Moments of a positive wave function for a sextic potential on the line

(a) A particle on the line has H = −d²/dx² + V with V = x⁶/4 + x⁴ − 4x² (ħ²/2m = 1). E₀ is its lowest energy. Enclose E₀ by the method of Handy and Bessis, with no trial state.
(b) As in (a), with V = x⁶ + 2x⁴ − 4x².

Bounds are rounded outwards (lower ones down, upper ones up). Gaps and percentages come from the rounded numbers as printed.

(a) The ground state has no node, so work among even states. By symmetry all formulas are written for x > 0.

The lowest eigenfunction ψ is positive, so μₙ = (x²ⁿ e^(−x⁴/8 − x²/2), ψ) are moments of a positive measure; set μ₀ = 1. Moving H onto the test function gives Eμₙ = (H(x²ⁿ e^(−x⁴/8 − x²/2)), ψ), which fixes each next moment.

Eμ₀ = μ₀ − 7μ₁/2 gives μ₁ = (2 − 2E)/7. Now μ₁ ≥ 0, that is E ≤ 1.

Eμ₁ = −2μ₀ + 5μ₁ − 3μ₂/2 gives μ₂ = (4E² − 24E − 8)/21. By Cauchy–Schwarz, μ₀μ₂ − μ₁² ≥ 0, that is 4E² − 36E − 17 ≥ 0. Its real zeros are near −0.4497 and 9.45. It is negative on [−0.44, 1], so E₀ < −0.44.

Eμ₂ = −12μ₁ + 9μ₂ + μ₃/2 gives μ₃ = (8E³ − 120E² + 272E + 288)/21. By Cauchy–Schwarz, μ₁μ₃ − μ₂² ≥ 0, that is −4E⁴ + 60E³ − 179E² − 30E + 104 ≥ 0. Its real zeros are near −0.74779, 0.774, 4.15 and 10.8. It is negative for E ≤ −0.748, so E₀ > −0.748.

Eμ₃ = −30μ₂ + 13μ₃ + 5μ₄/2 gives μ₄ = (16E⁴ − 448E³ + 3904E² − 7936E − 7968)/105. By Cauchy–Schwarz, μ₂μ₄ − μ₃² ≥ 0, that is −4E⁶ + 116E⁵ − 1055E⁴ + 2836E³ + 1610E² − 8260E − 5484 ≥ 0. Its real zeros are near −1.11, −0.735628, 2.89, 4.16, 10.7 and 13.1. It is negative on [−0.7356, −0.44], so E₀ < −0.7356.

Eμ₄ = −56μ₃ + 17μ₄ + 9μ₅/2 gives μ₅ = (32E⁵ − 1440E⁴ + 27520E³ − 215808E² + 406208E + 432192)/945. It must be positive. Its real zeros are near −0.742366, 4.09 and 12.2. It is negative on [−0.748, −0.7424], so E₀ > −0.7424.

So −0.7424 ≤ E₀ ≤ −0.7356, a gap of 0.30% of the zero-point energy (2.23). Numerically (uncertified) E₀ ≈ −0.73726. On the same scale the lower bounds −0.7480 and −0.7424 miss it by 0.48% and 0.23%, and the upper bounds 1.0000, −0.4400 and −0.7356 by 78%, 13% and 0.074%.

(b) The lowest eigenfunction ψ is positive, so μₙ = (x²ⁿ e^(−x⁴/4 − x²/2), ψ) are moments of a positive measure; set μ₀ = 1. Moving H onto the test function gives Eμₙ = (H(x²ⁿ e^(−x⁴/4 − x²/2)), ψ), which fixes each next moment.

Eμ₀ = μ₀ − 2μ₁ gives μ₁ = (1 − E)/2. Now μ₁ ≥ 0, that is E ≤ 1.

Eμ₁ = −2μ₀ + 5μ₁ + 2μ₂ gives μ₂ = (−E² + 6E − 1)/4. By Cauchy–Schwarz, μ₀μ₂ − μ₁² ≥ 0, that is −E² + 4E − 1 ≥ 0. Its real zeros are near 0.26795 and 3.73. It is negative for E ≤ 0.267, so E₀ > 0.267.

Eμ₂ = −12μ₁ + 9μ₂ + 6μ₃ gives μ₃ = (−E³ + 15E² − 79E + 33)/24. By Cauchy–Schwarz, μ₁μ₃ − μ₂² ≥ 0, that is −E⁴ + 10E³ − 10E² − 38E + 15 ≥ 0. Its real zeros are near −1.63, 0.37142, 3.00 and 8.26. It is negative on [0.372, 1], so E₀ < 0.372.

Eμ₃ = −30μ₂ + 13μ₃ + 10μ₄ gives μ₄ = (−E⁴ + 28E³ − 454E² + 2140E − 609)/240. By Cauchy–Schwarz, μ₂μ₄ − μ₃² ≥ 0, that is −E⁶ + 24E⁵ − 23E⁴ − 1248E³ + 2777E² + 4344E − 1809 ≥ 0. Its real zeros are near −6.75, −1.32, 0.350368, 3.61, 7.97 and 20.2. It is negative on [0.267, 0.3503], so E₀ > 0.3503.

So 0.3503 ≤ E₀ ≤ 0.3720, a gap of 1.2% of the zero-point energy (1.84). Numerically (uncertified) E₀ ≈ 0.35534. On the same scale the lower bounds 0.2670 and 0.3503 miss it by 4.8% and 0.27%, and the upper bounds 1.0000 and 0.3720 by 35% and 0.91%.